Quantum free energy of a tilted quartic well at T = 1/4

With ħ and Boltzmann's constant 1, H = p²/2 + V on the whole line, and V = 2x⁴ + (1/2)x² + 2x. Bound F = −T ln Z, where Z = tr e^(−H/T).

Bounds are rounded outwards (lower ones down, upper ones up), and the gaps between them come from the printed numbers, unless stated otherwise.

Take a Gaussian state centred at −13/40 with variances 7/40 in x and 10/7 in p. By Wick, ⟨x⁴⟩ ≈ 0.21394 and ⟨x²⟩ ≈ 0.2806, so ⟨H⟩ ≈ 0.7143 + 0.4279 + 0.1403 − 0.6500 ≈ 0.6325. The variances' product is (n + ½)² = 1/4, and that Bose occupation n gives the entropy S = (n + 1)ln(n + 1) − n ln n = 0. Any state has ⟨H⟩ − TS ≥ F (Gibbs–Bogoliubov), so F ≤ 0.6325.

Oscillator states |n⟩ of frequency 17/6 about −1/3 have ⟨H⟩ ≈ 0.37370n² + 2.4374n + 0.63229, whose lowest values are 0.632, 3.443, 7.002, 11.308, 16.361. By Peierls's inequality their Boltzmann factors sum to at most Z, so all those with n ≤ 39 together give F ≤ 0.6323.

From below, V = (31/14)x² + 2x − 18/49 + P with P = 2(x² − 3/7)² ≥ 0. Dropping P lowers every level, and leaves a harmonic well with floor −1244/1519 at −14/31 and ω² = 31/7. The floor plus T ln(2 sinh(ω/2T)), about −0.81896 + 1.05215, gives F ≥ 0.2331.

Golden–Thompson, tr e^(A+B) ≤ tr e^A e^B, puts F above its classical value: Z ≤ √(T/2π) ∫e^(−V/T). The first factor is 0.19947, and interval arithmetic puts the integral at most 9.5342, so F ≥ −0.1607. Keeping ω²(x + 3/8)²/2 with the kinetic energy, for ω = 19/8, Mehler's kernel gives Z ≤ √(ω/(2π sinh(ω/T))) ∫exp((κ(x + 3/8)² − V)/T) with κ = ω²/2 − Tω tanh(ω/2T) ≈ 2.227. The first factor is 0.007522, and with κ unrounded the integral is at most 22.48, so F ≥ 0.4443.

Jensen's inequality for paths about their centroid (Feynman–Hibbs) smears V with variance 1/(12T) = 1/3 into 2x⁴ + (9/2)x² + 2x + 5/6. The same formula then bounds Z from below, with an integral of at least 0.03330, so F ≤ 1.2536. Binding paths to their centroid with frequency ω = 11/4 (Feynman–Kleinert) cuts the variance to v = (T/ω²)(u coth u − 1) ≈ 0.14877, where u = ω/2T, and adds T ln(sinh u/u) − ω²v/2 ≈ 0.213. The potential is then about 2x⁴ + 2.285x² + 2x + 0.4202. Unrounded, it gives an integral of at least 0.4037, so F ≤ 0.6298.

Another split, picked for its gap in a larger basis, is V = (7/2)x² + 2x − 9/8 + P with P = 2(x² − 3/4)². Now keep P, and let Π project on the harmonic well's lowest states. The levels of ΠHΠ bound F from above. Replacing P by the smaller PΠ(ΠPΠ)⁻¹ΠP (Bazley–Fox) bounds it from below, and changes only finitely many harmonic levels, so the rest sum exactly. Gaps are relative to the estimated mean energy above V's minimum, Δ ≈ 1.37.
states | F ≥ | F ≤ | gap/Δ | time
2 | 0.595 | 0.635 | 2.9% | <0.01 s
4 | 0.6034 | 0.6117 | 0.61% | <0.01 s
6 | 0.6043 | 0.6055 | 0.088% | <0.01 s
8 | 0.60445 | 0.60464 | 0.014% | <0.01 s
12 | 0.6044862 | 0.6044895 | 0.00024% | <0.01 s
16 | 0.6044869 | 0.6044872 | 2.2×10⁻⁵% | <0.01 s
With 8 states the first levels lie in [0.6044, 0.6047], [3.204, 3.207], [6.23, 6.25], [9.66, 9.71], [13.39, 13.49]. With the first split, 12 states would leave an unrounded gap of 0.0029% of Δ.

These are the bounds on F over a range of temperatures, with each simple method's parameters chosen anew.
T | harmonic: F ≥ | classical: F ≥ | Mehler: F ≥ | 16 states | Gaussian: F ≤ | Peierls: F ≤ | Hibbs: F ≤ | Kleinert: F ≤
1 | 0.105 | 0.211 | 0.458 | [0.529, 0.530] | 0.574 | 0.573 | 0.561 | 0.539
1/2 | 0.225 | 0.082 | 0.494 | [0.601, 0.602] | 0.632 | 0.631 | 0.747 | 0.621
1/4 | 0.233 | −0.161 | 0.444 | [0.604, 0.605] | 0.633 | 0.633 | 1.254 | 0.630
1/8 | 0.233 | −0.375 | 0.388 | [0.604, 0.605] | 0.633 | 0.633 | 3.322 | 0.632
1/16 | 0.233 | −0.527 | 0.335 | [0.604, 0.605] | 0.633 | 0.633 | 11.556 | 0.633